A particle in a convex pentagon

The vertices are A(0, 0), B(2, 0), C(6, 2), D(3, 3) and E(1, 2). Bound the lowest eigenvalue λ of the continuum −∇² with hard walls.

Bounds are rounded outwards (lower ones down, upper ones up), and mean energies are rounded up. Gaps and errors come from the printed bounds.

Each side has a linear function d that vanishes on it, and a point's distance from it is d/|∇d|.

side | function | length | value at (5/2, 3/2) | length/distance
AB | d₁ = y | 2 | 3/2 | 4/3
BC | d₂ = 2y + 2 − x | 2√5 | 5/2 | 4
CD | d₃ = 12 − x − 3y | √10 | 5 | 2
DE | d₄ = x + 3 − 2y | √5 | 5/2 | 2
EA | d₅ = 2x − y | √5 | 7/2 | 10/7

The area is S = 9.5, the perimeter P = 14.107, and the last column adds up to Q = 10.762. As d₂ + d₄ = 5, the inradius is R ≤ 5/(√5 + √5) ≤ 1.119. With j = 2.4048255… the first zero of J₀, the classical inequalities for convex regions give:

name | inequality | bound
Hersch | λ ≥ (π/2R)² | 1.970
Makai | λ ≥ (πP/4S)² | 1.360
Faber–Krahn | λ ≥ πj²/S | 1.912
Pólya–Szegő | λ ≤ j²Q/2S | 3.276
Pólya | λ ≤ (πP/2S)² | 5.441

Next, |∇ψ|² = (1/13)(2∂xψ − 3∂yψ)² + (1/13)(3∂xψ + 2∂yψ)². The longest chords in these directions are (5/8)×(2, −3) (between E and (9/4, 1/8)) and (4/3)×(3, 2) (between A and (4, 8/3)). On a chord t×v, the squared derivative along v costs at least π²/t², so λ ≥ π²(64/325 + 9/208) ≥ 2.370.

Barta's bound is the infimum of −∇²φ/φ for a positive φ. With φ = d₂ d₃^0.3 d₄^0.8 d₅^0.2 that ratio is

2.1/d₃² + 0.8/d₄² + 0.8/d₅² + 3/(d₂d₃) + 8/(d₂d₄) + 1.6/(d₂d₅) − 2.4/(d₃d₄) − 0.12/(d₃d₅) − 1.28/(d₄d₅).

Exact Bernstein coefficients on 21 triangles show it to be at least 1.61. At (2.3, 1.5), where d = (1.5, 2.7, 5.2, 2.3, 3.1), it is 1.618. This bound is below Hersch's.

Crouzeix–Raviart elements prove λ₂ ≥ 4.48, so Temple's bound is mean − variance/(4.48 − mean). The trial states are d₁d₂d₃d₄d₅ times a polynomial. The mean energy and variance below belong to the polynomial that is best for Temple, and Rayleigh's upper bound has its own.

degree | terms | mean | variance | Temple | Rayleigh | gap/Rayleigh | time
0 | 1 | 3.284 | 7.92 | no bound | 3.284 | – | 5 ms
1 | 3 | 2.827 | 3.884 | 0.477 | 2.807 | 83% | 5 ms
2 | 6 | 2.864 | 2.3658 | 1.400 | 2.715 | 48% | 7 ms
4 | 15 | 2.968 | 1.373 | 2.059 | 2.664 | 23% | 10 ms
6 | 28 | 2.984 | 1.136 | 2.224 | 2.657 | 16% | 20 ms
8 | 45 | 2.9854 | 0.992 | 2.321 | 2.6532 | 13% | 30 ms

Lehmann–Goerisch with 691 quintic finite-element functions gives 2.650869 ≤ λ ≤ 2.650874. Measured from the latter, Temple's error at degree 8 is about 140 times Rayleigh's. At B, with 153.4°, ψ grows as r^1.17, but these polynomials as r².